Two spin-½ fermions in a row of four wells, in one dimension

Two spin-½ fermions (ħ = m = 1) move in the continuum on the whole line, in the potential v(x) = −3 exp(−(x + 4.5)²) − 3 exp(−(x + 1.5)²) − 3 exp(−(x − 1.5)²) − 3 exp(−(x − 4.5)²). They have the Rydberg-dressed repulsion w(r) = 0.5/[1 + (r/2)⁶]. E is the lowest singlet, and E′ the lowest triplet.

Bounds, including those on v and orbital energies, are rounded outwards (lower ones down, upper ones up). Tabulated gaps come from the printed numbers.

Cutting the line at ±9 with Neumann conditions can only lower E, and v ≥ −0.001 outside. With one or two particles out there, their repulsion dropped and the rest bounded as below, the energy is at least −2.048 − 0.001 = −2.049 or −2 × 0.001 = −0.002. So a lower bound for |x| < 9 holds on the whole line, up to −2.049.

Inside the cuts, orbitals 1 to 4 have energies of at least −2.0476, −2.0055, −1.9516, −1.9078. Dropping w gives E ≥ −2 × 2.0476 = −4.0952.

A preliminary trial state gives E ≤ −4.03. Bazley's inequality w ≥ P[P(w + c)⁻¹P]⁻¹P − c holds for any projection P and shift c > 0. If P keeps the orbital products with energy under the cutoff −4.03 + c, all others stay at or above −4.03, and a finite matrix gives the bound. For the orbitals (1,1) alone, ⟨w⟩ ≈ 0.203 would become 1/9.491 − 0.05 ≈ 0.055 at c = 0.05. The cutoff −3.98 keeps (1,1), (1,2), (1,3) and (2,2), where 1/(w + 0.05) ≈ [[9.491, 0, −3.619, −4.539], [0, 7.662, 0, 0], [−3.619, 0, 10.294, 4.422], [−4.539, 0, 4.422, 12.112]]. From unrounded entries and orbital energies, H becomes [[−4.0091, 0, 0.0308, 0.0398], [0, −3.9725, 0, 0], [0.0308, 0, −3.9270, −0.0331], [0.0398, 0, −0.0331, −3.9514]], which gives −4.045. The best trial state's main configurations in the first eight orbitals have these uncertified weights.
orbitals | energy | in that matrix's lowest state | in the best trial state
(1,1) | −2 × 2.0476 = −4.0952 | 0.6630 | 0.5176
(2,2) | −2 × 2.0055 = −4.0110 | 0.2189 | 0.3031
(1,3) | −2.0476 − 1.9516 = −3.9992 | 0.1181 | 0.1736
(3,3) | −2 × 1.9516 = −3.9032 | left out | 0.0041
(2,4) | −2.0055 − 1.9078 = −3.9133 | left out | 0.0012
all others | – | under 0.0005 | 0.0004

Rayleigh–Ritz with walls at ±9 gives upper bounds, and gaps are relative to w's effect, 0.0576.
c | cutoff | Neumann states | lower | upper | gap | time
0.05 | −3.98 | 4 | −4.0450 | −4.0362 | 15% | 50 ms
1.5 | −2.53 | 14 | −4.03771 | −4.03715 | 0.97% | 40 ms
3 | −1.03 | 44 | −4.037581 | −4.037521 | 0.10% | 50 ms
10 | 5.97 | 234 | −4.0375600 | −4.0375579 | 0.0036% | 0.11 s
So −4.0375600 ≤ E ≤ −4.0375579. Even without w, the enclosures of the orbital energies would leave a gap of 7.2×10⁻⁷. The trial state has ⟨w⟩ ≈ 0.0139 and largest natural occupations 1.338, 0.609, 0.053, under 0.001, with 0.56, 0.44, 0.44 and 0.56 particles nearest to x = −4.5, −1.5, 1.5 and 4.5.

The same method encloses the other state.
state | bound without w (inside the cuts) | main orbitals and weight | lower | upper | minus E
lowest triplet | −4.0531 | (1,2), 94% | −4.035863 | −4.035852 | [0.0016949, 0.0017080]

Other repulsions give:
w | E | E′ − E
0.05/[1 + (r/2)⁶] | [−4.07804, −4.07803] | [0.02763, 0.02765]
0.125/[1 + (r/2)⁶] | [−4.06191, −4.06190] | [0.01497, 0.01499]
0.25/[1 + (r/2)⁶] | [−4.04855, −4.04854] | [0.00626, 0.00629]
0.75/[1 + (r/2)⁶] | [−4.03235, −4.03234] | [0.00062, 0.00064]